Density-matrix conditions for an 11-site piece of the triangular lattice in the attractive Hubbard model

The sites, with one orbital each, lie on a triangular grid:

 1   2       3
   4   5   6   7   8
 9  10      11

The 16 nearest-neighbour bonds are 1–2, 4–5–6–7–8, 9–10, 1–4, 2–4, 2–5, 3–6, 3–7, 4–9, 4–10, 5–10, 6–11 and 7–11. The Hamiltonian is H = −t Σ hᵢⱼ + Σ εᵢnᵢ + U Σ nᵢ↑nᵢ↓, where hᵢⱼ = Σσ (c†ᵢσ cⱼσ + h.c.) hops along a bond. Here t = 1 and U = −2, so energies are in units of t. The site energy εᵢ is −3 on site 4, and 0 elsewhere.

We bound E₀, the lowest energy of this finite lattice model with 11 electrons and any spin, by minimizing ⟨H⟩ under conditions that every two-electron density matrix obeys. The dual solutions are verified in interval arithmetic.

Bounds are rounded outwards (lower ones down, upper ones up, after a tiny safety margin that can shift even round values). Gaps, gains and their percentages come from the printed numbers.

The one-electron levels are −4.685, −2.763, −1, −0.688, −0.175, 0, 0.300, 1, 1.165, 1.732 and 2.113, so 11 free electrons leave an open shell, with one in the orbital at 0. The best determinant found gives E₀ ≤ −24.736 and a Lanczos vector of spin 1/2 over 213,444 determinants gives E₀ ≤ −25.223, a correlation energy of 0.487.

Averaged over spin rotations and the four permutations of the sites that preserve H, the one- and two-electron density matrices have 1645 distinct entries, which fix ⟨H⟩ and are tied by ⟨Σnᵢ⟩ = 11 and ⟨c†c(Σnᵢ − 11)⟩ = 0. Condition D asks for ⟨A†A⟩ ≥ 0 for every combination A of products cc, which gives blocks of 66 singlet and 55 triplet pairs. Alone, it lets all 55 electron pairs take the ground state of two electrons with the one-body terms divided by 10. That energy is at least −2.6474 for a singlet and −0.7448 for a triplet, so E₀ ≥ 55×(−2.6474) = −145.6070. This puts 10.99 electrons in one orbital.

Q does the same for c†c†, and G for c†c less a constant, with 121 charge and 121 spin operators. T1 and T2 ask for ⟨A†A + AA†⟩ ≥ 0 with A made of ccc or of c†cc, in which three-electron terms cancel. Here their terms lie on at most two sites or on one of the 26 connected triples. Symmetry splits the blocks further.

conditions | largest block | seconds | E₀ ≥ | gap/correlation energy
DQ | 40 | 1.7 | −113.001 | 18024%
DG | 69 | 4.5 | −25.862 | 131%
DQG | 69 | 5.1 | −25.796 | 118%
DQG + T1 | 90 | 6.2 | −25.770 | 112%
DQG + T2 terms within a bond | 69 | 5.1 | −25.796 | 118%
DQG + T2 terms on any two sites | 191 | 8.0 | −25.746 | 107%
DQG + T1 + T2 | 278 | 18 | −25.676 | 93%
DQG at Sᶻ = ½, without the spin average | 137 | 53 | −25.431 | 43%

The optima found violate the missing conditions by these lowest eigenvalues, for A with a unit vector of coefficients over distinct products of spin orbitals.

optimum | Q (singlet, triplet) | G (charge, spin) | T1 (spin ½, 3/2) | T2 (spin ½, 3/2)
D | −4.5, −4.5 | −0.29, −49 | −4.5, −4.5 | −49, −49
DQ | imposed | −0.27, −4.5 | −0.50, −0.50 | −4.5, −4.5
DG | −0.11, −0.046 | imposed | −0.047, −0.023 | −0.061, −0.026
DQG | imposed | imposed | −0.020, −0.014 | −0.018, −0.012
DQG + T1 | imposed | imposed | imposed | −0.020, −0.0078

A most violated T2 operator at the DQG optimum has 1%, 70% and 29% of its weight on one, two and three sites. Of the 0.120 that T1 and T2 gain together, T1 alone brings 22% and T2 within bonds 0%. Taking one block out of DQG lowers its unrounded bound by 87.205 for G's spin block, 0.063 for G's charge block, 0.041 for Q's singlets, 0.023 for D's singlets, 0.007 for D's triplets and 0.001 for Q's triplets. Some of the uncertified optimal moments compare with the symmetry-averaged trial state's as follows.

moment | DQ | DQG | all five | trial state
⟨n₁⟩ | 1.000 | 0.639 | 0.682 | 0.833
⟨n₂⟩ | 1.000 | 0.914 | 0.920 | 0.986
⟨n₃⟩ | 1.000 | 0.894 | 0.839 | 0.493
⟨n₄⟩ | 1.000 | 1.793 | 1.810 | 1.883
⟨n₅⟩ | 1.000 | 1.177 | 1.172 | 1.243
⟨n₁↑n₁↓⟩ | 5.000 | 0.199 | 0.215 | 0.232
⟨n₂↑n₂↓⟩ | 5.000 | 0.306 | 0.300 | 0.304
⟨n₃↑n₃↓⟩ | 5.000 | 0.338 | 0.303 | 0.125
⟨n₄↑n₄↓⟩ | 5.000 | 0.821 | 0.834 | 0.884
⟨n₅↑n₅↓⟩ | 5.000 | 0.432 | 0.420 | 0.431
⟨h₁₂⟩ | 0.000 | 1.080 | 1.117 | 1.351
⟨h₁₄⟩ | 0.000 | 0.655 | 0.605 | 0.430
⟨h₂₄⟩ | 0.000 | 0.264 | 0.239 | 0.095
⟨h₂₅⟩ | 0.000 | 1.067 | 1.062 | 1.003
⟨h₃₆⟩ | 0.000 | 0.915 | 0.921 | 0.912
⟨S₁·S₂⟩ | 0.000 | −0.082 | −0.092 | −0.111
⟨S₁·S₄⟩ | 0.000 | −0.038 | −0.036 | −0.009
⟨S₂·S₄⟩ | 0.000 | −0.015 | −0.013 | 0.002
⟨S₂·S₅⟩ | 0.000 | −0.076 | −0.080 | −0.068
natural occupation 5 | 1.000 | 1.786 | 1.767 | 1.847
natural occupation 6 | 1.000 | 0.905 | 0.809 | 0.918
natural occupation 7 | 1.000 | 0.324 | 0.434 | 0.200

As U varies, the first three rungs give these lower bounds.

U | best determinant | trial spin | E₀ ≤ | DQ | DG | DQG | last gap/correlation energy
−4 | −32.128 | 1/2 | −33.267 | −223.001 | −34.658 | −34.547 | 112%
1 | −15.803 | 1/2 | −15.952 | −16.468 | −16.064 | −16.016 | 43%
2 | −13.144 | 1/2 | −13.707 | −15.114 | −14.119 | −13.974 | 47%
4 | −9.450 | 1/2 | −10.443 | −13.386 | −11.446 | −11.179 | 74%
8 | −6.337 | 1/2 | −7.208 | −11.416 | −8.525 | −8.210 | 115%
16 | −4.640 | 1/2 | −5.169 | −9.366 | −6.132 | −5.925 | 143%